⁷¹Br in the p3/2–f5/2–p1/2 shell model with a quadrupole force, spin 5/2

⁷¹Br is modelled as seven protons and eight neutrons outside an inert ⁵⁶Ni core, in the finite basis of the orbits 1p3/2, 0f5/2 and 1p1/2 at ε = 0, 0.8 and 1.1 MeV. They interact only through the force −0.05 MeV·(r₁r₂/b²)² P₂(cos θ₁₂) between distinct nucleons, for oscillator orbitals of length b. Bound E, the lowest of the 7,374 levels with spin I = 5/2.

Bounds are rounded outwards (lower ones down, upper ones up). Gaps come from the printed numbers, and each set of other percentages is rounded to sum to 100%, counting any unlisted rest.

Diagonal elements of the interaction V, in MeV:
p3/2–p3/2, J = 0…3: −0.203, −0.041, 0.121, −0.041
p3/2–f5/2, J = 1…4: −0.174, 0.050, 0.101, −0.075 (T = 0) and −0.150, −0.004, 0.154, −0.041 (T = 1)
p3/2–p1/2, J = 1, 2: −0.203, −0.041 (T = 0) and 0.203, 0.041 (T = 1)
f5/2–f5/2, J = 0…5: −0.231, −0.152, −0.023, 0.096, 0.116, −0.083
f5/2–p1/2, J = 2, 3: 0.028, −0.140 (T = 0) and −0.028, 0.140 (T = 1)
p1/2–p1/2, J = 0, 1: 0, 0
Between J = 0 pairs in p3/2, f5/2, p1/2, V ≈ [−0.203, −0.049, −0.286; −0.049, −0.231, −0.242; −0.286, −0.242, 0].

Average over all determinants of protons (p3/2)⁴ (f5/2)³, neutrons (p3/2)⁴ (f5/2)⁴. Pair counts times means of the unrounded V, isospin 0 then 1, are 10·(−0.041) + 18·0.068 for p3/2–p3/2, 14·(−0.010) + 42·0.010 for p3/2–f5/2 and 7·(−0.033) + 14·0.046 for f5/2–f5/2. With Σε = 5.6, this centroid, taken without regard to spin, is 7.11.

H is the sum over 105 pairs of V + (ε₁ + ε₂)/14, whose lowest eigenvalues, with their (J, T), are at least −0.451 (0, 1), −0.433 (1, 0), −0.360 (1, 0), −0.296 (2, 0) and −0.278 (2, 1). So E ≥ 105·(−0.451) ≥ −47.36. By Sasaki's bound one pair state holds at most (15 − 1)/2 = 7 pairs, so filling the multiplets gives E ≥ 21·(−0.451) + 21·(−0.433) + 21·(−0.360) + 35·(−0.296) + 7·(−0.278) ≥ −38.43.

Minimizing ⟨H⟩ over two-body density matrices that obey necessary conditions gives a lower bound. Coupled to good angular momentum, the matrix has 63 entries, with ⟨I²⟩ = 35/4 (which fixes the spin only on average) and ⟨T²⟩ ≥ 3/4. D, Q and G require ⟨O†O⟩ ≥ 0 for O = aa, a†a† and a†a, and T1 and T2 require ⟨O†O + OO†⟩ ≥ 0 for a†a†a† and a†a†a, in blocks labelled by the rank and isospin of O. Where a row's optimum clearly violates a block not yet imposed, one is named.
conditions | blocks, largest size | E ≥ | gap | violated eigenvalue | time
D | 10, 5 | −30.53 | 1935% | G(1, 0): −13 | 50 ms
DQ | 20, 5 | −4.63 | 535% | G(1, 0): −3.8 | 50 ms
DG | 22, 8 | 1.71 | 192% | Q(3, 0): −0.17 | 80 ms
DQG | 32, 8 | 3.10 | 117% | T1(1/2, 1/2): −0.21 | 0.1 s
+T1 | 45, 22 | 3.89 | 74% | T2(3/2, 3/2): −0.066 | 0.2 s
+T2 | 60, 66 | 4.35 | 49% | – | 1 s
From above, diagonalization (34,971 states, 9 s) gives 5.26. So 4.35 ≤ E ≤ 5.26 MeV, with the lower bound from the +T2 row, whose own certificate isn't printed. Gaps to that upper bound are shares of 1.85 MeV, the trial state's gain below the centroid.

In the trial state, the DQG certificate's squares make up its gap of 2.16 MeV (Q 60%, G 37%, D 3%). Of its 12 G blocks, these matter most. Listed, from unrounded values, are the lowest eigenvalue at the DQ optimum, the MeV lost if the block is dropped, its squares' value in the trial state, and the main transitions in its leading square (where that is well determined).
block | eigenvalue | loss | value | transitions
(1, 1) | −1.25 | 0.70 | 0.27 | 44% f5/2→p3/2, 23% p1/2→p1/2, 20% f5/2→f5/2
(1, 0) | −3.85 | 0.51 | 0.14 | 48% p3/2→p3/2, 38% f5/2→p3/2, 7% p1/2→p1/2
(2, 0) | −2.67 | 0.12 | 0.12 | 57% p1/2→p3/2, 16% f5/2→f5/2, 15% f5/2→p3/2
(3, 1) | −0.43 | 0.076 | 0.13 | 71% p1/2→f5/2, 10% f5/2→f5/2, 9% f5/2→p1/2
(3, 0) | −1.81 | 0.058 | 0.04 | 56% p1/2→f5/2, 13% f5/2→p3/2, 12% f5/2→f5/2
(0, 0) | 2.52 | 0.042 | 0.03 | –
(2, 1) | −0.57 | 0.011 | 0.04 | 69% p1/2→p3/2, 14% f5/2→p1/2, 11% f5/2→p3/2
(0, 1) | −1.13 | 0.0068 | 0.02 | 65% p3/2→p3/2, 33% p1/2→p1/2

The orbits' occupations (uncertified), and the number of pairs in the fullest J = 0 isotriplet:
optimum | p3/2 | f5/2 | p1/2 | pairs
DQ | 5.83 | 7.76 | 1.41 | 23.65
DQG | 6.45 | 7.34 | 1.21 | 2.68
+T1 | 6.63 | 7.49 | 0.87 | 2.60
+T2 | 6.78 | 7.47 | 0.75 | 2.59
diagonalization | 7.38 | 6.85 | 0.77 | 2.69

With ⟨H⟩ ≤ 5.26 added, the last rung proves that the lowest state has, on average, 5.16 to 7.97 nucleons in p3/2, 5.59 to 9.18 in f5/2 and 0.06 to 2.33 in p1/2.